The zero-point energy of springs on an infinite chain with third-neighbour bonds

Each site has a position x and a momentum p = −i∂/∂x. H is the sum of h over all shifts of the site numbers. Enclose the ground-state energy per site, e₀, for
  (a) 2h = p₁² + x₁² + (x₁ − x₂)² + 3(x₁ − x₄)²
  (b) 2h = p₁² + 3x₁² + 2(x₁ − x₂)² + 2(x₁ − x₄)²
  (c) 2h = p₁² + x₁² + 2(x₁ − x₂)² + 2(x₁ − x₄)²

Bounds are rounded outwards (lower ones down, upper ones up), and the rounded matrix W has its diagonal lowered where the proof needs it. Percentages come from the rounded numbers as printed.

(a) The potential is xᵀKx/2, with K = {K₁₁ = 9, K₁₂ = −1, K₁₄ = −3}, symmetric and periodic, with traces taken per cell. Dropping the springs gives e₀ ≥ 1/2 = 0.5, and a product of Gaussians gives e₀ ≤ ½Σ√Kᵢᵢ = 3/2 = 1.5. The exact answer is ½ tr √K, so let W be a rounded, symmetric √K. With A = ∇ + Wx and R = K − W², 2H = A†·A + ΣWᵢᵢ + xᵀRx. If R is diagonally dominant then R ⪰ 0, and ½ tr W is a lower bound. The energy of the state exp(−xᵀWx/2) exceeds that by ¼ tr(RW⁻¹), which is at most (tr R)/(4w) if W ⪰ w > 0.

Keeping only the diagonal and the bonds, take W = {W₁₁ = 2.4, W₁₂ = −0.2, W₁₄ = −0.5}.
Then R = {R₁₁ = 2.66, R₁₂ = −0.04, R₁₃ = −0.24, R₁₄ = −0.6, R₁₅ = −0.2, R₁₇ = −0.25}, whose diagonal dominates by 0. So e₀ ≥ 1.2. Gershgorin's discs give w = 1, and e₀ ≤ 1.2 + 2.66/(4·1) = 1.865, which does not improve on the earlier upper bound.

Take W = {W₁₁ = 2.7, W₁₂ = −0.2, W₁₃ = −0.05, W₁₄ = −0.55, W₁₅ = −0.05, W₁₇ = −0.05}.
Then R = {R₁₁ = 1.01, R₁₂ = −0.05, R₁₄ = −0.125, R₁₅ = 0.0425, R₁₆ = −0.095, R₁₇ = −0.0375, R₁₈ = −0.075, R₁₉ = −0.0075, R₁,₁₀ = −0.055, R₁,₁₁ = −0.005, R₁,₁₃ = −0.0025}, whose diagonal dominates by 0.02. So e₀ ≥ 1.35. Gershgorin's discs give w = 0.9, and e₀ ≤ 1.35 + 1.01/(4·0.9) = 587/360 ≤ 1.6306, which does not improve on the earlier upper bound.

Hence 1.35 ≤ e₀ ≤ 1.5, a gap of 15% of the upper bound on what the springs add (1.5 − 0.5 = 1). Numerically (uncertified) e₀ ≈ 1.4434, so the lower bound has 62% of the slack.

(b) Now K = {K₁₁ = 11, K₁₂ = −2, K₁₄ = −2}. Without springs, e₀ ≥ √3/2 ≥ 0.8660, and a product of Gaussians gives e₀ ≤ ½Σ√Kᵢᵢ = √11/2 ≤ 1.6584.

Take W = {W₁₁ = 2.9, W₁₂ = −0.3, W₁₄ = −0.3}.
Then R = {R₁₁ = 2.23, R₁₂ = −0.26, R₁₃ = −0.27, R₁₄ = −0.26, R₁₅ = −0.18, R₁₇ = −0.09}, whose diagonal dominates by 0.11. So e₀ ≥ 1.45. Gershgorin's discs give w = 1.7, and e₀ ≤ 1.45 + 2.23/(4·1.7) = 1209/680 ≤ 1.7780, which does not improve on the earlier upper bound.

Take W = {W₁₁ = 3.12, W₁₂ = −0.32, W₁₃ = −0.04, W₁₄ = −0.32, W₁₅ = −0.04, W₁₆ = −0.02, W₁₇ = −0.02}.
Then R = {R₁₁ = 0.848, R₁₂ = −0.0824, R₁₃ = −0.0752, R₁₄ = −0.0688, R₁₅ = 0.0288, R₁₆ = 0.0608, R₁₇ = 0.0064, R₁₈ = −0.04, R₁₉ = −0.016, R₁,₁₀ = −0.0144, R₁,₁₁ = −0.002, R₁,₁₂ = −0.0008, R₁,₁₃ = −0.0004}, whose diagonal dominates by 0.056. So e₀ ≥ 1.56. Gershgorin's discs give w = 1.6, and e₀ ≤ 1.56 + 0.848/(4·1.6) = 1.6925, which does not improve on the earlier upper bound.

Hence 1.56 ≤ e₀ ≤ 1.6584, a gap of 12% of the upper bound on what the springs add (1.6584 − 0.866 = 0.7924). Numerically e₀ ≈ 1.6268, so the lower bound has 68% of the slack.

(c) Now K = {K₁₁ = 9, K₁₂ = −2, K₁₄ = −2}. Without springs, e₀ ≥ 1/2 = 0.5, and a product of Gaussians gives e₀ ≤ ½Σ√Kᵢᵢ = 3/2 = 1.5.

Keeping only the diagonal and the bonds, take W = {W₁₁ = 2.5, W₁₂ = −0.4, W₁₄ = −0.4}.
Then R = {R₁₁ = 2.11, R₁₃ = −0.48, R₁₅ = −0.32, R₁₇ = −0.16}, whose diagonal dominates by 0.19. So e₀ ≥ 1.25. Gershgorin's discs give w = 0.9, and e₀ ≤ 1.25 + 2.11/(4·0.9) = 661/360 ≤ 1.8362, which does not improve on the earlier upper bound.

Keeping only the entries with |i − j| ≤ 6, take W = {W₁₁ = 2.76, W₁₂ = −0.38, W₁₃ = −0.08, W₁₄ = −0.36, W₁₅ = −0.06, W₁₆ = −0.02, W₁₇ = −0.02}.
Then R = {R₁₁ = 0.8128, R₁₂ = −0.0672, R₁₃ = −0.0028, R₁₄ = −0.1368, R₁₅ = 0.0328, R₁₆ = −0.008, R₁₇ = −0.044, R₁₈ = −0.0616, R₁₉ = −0.0212, R₁,₁₀ = −0.0168, R₁,₁₁ = −0.0028, R₁,₁₂ = −0.0008, R₁,₁₃ = −0.0004}, whose diagonal dominates by 0.0224. So e₀ ≥ 1.38. Gershgorin's discs give w = 0.92, and e₀ ≤ 1.38 + 0.8128/(4·0.92) = 1841/1150 ≤ 1.6009, which does not improve on the earlier upper bound.

Hence 1.38 ≤ e₀ ≤ 1.5, a gap of 12% of the upper bound on what the springs add (1.5 − 0.5 = 1). Numerically e₀ ≈ 1.4524, so the lower bound has 60% of the slack.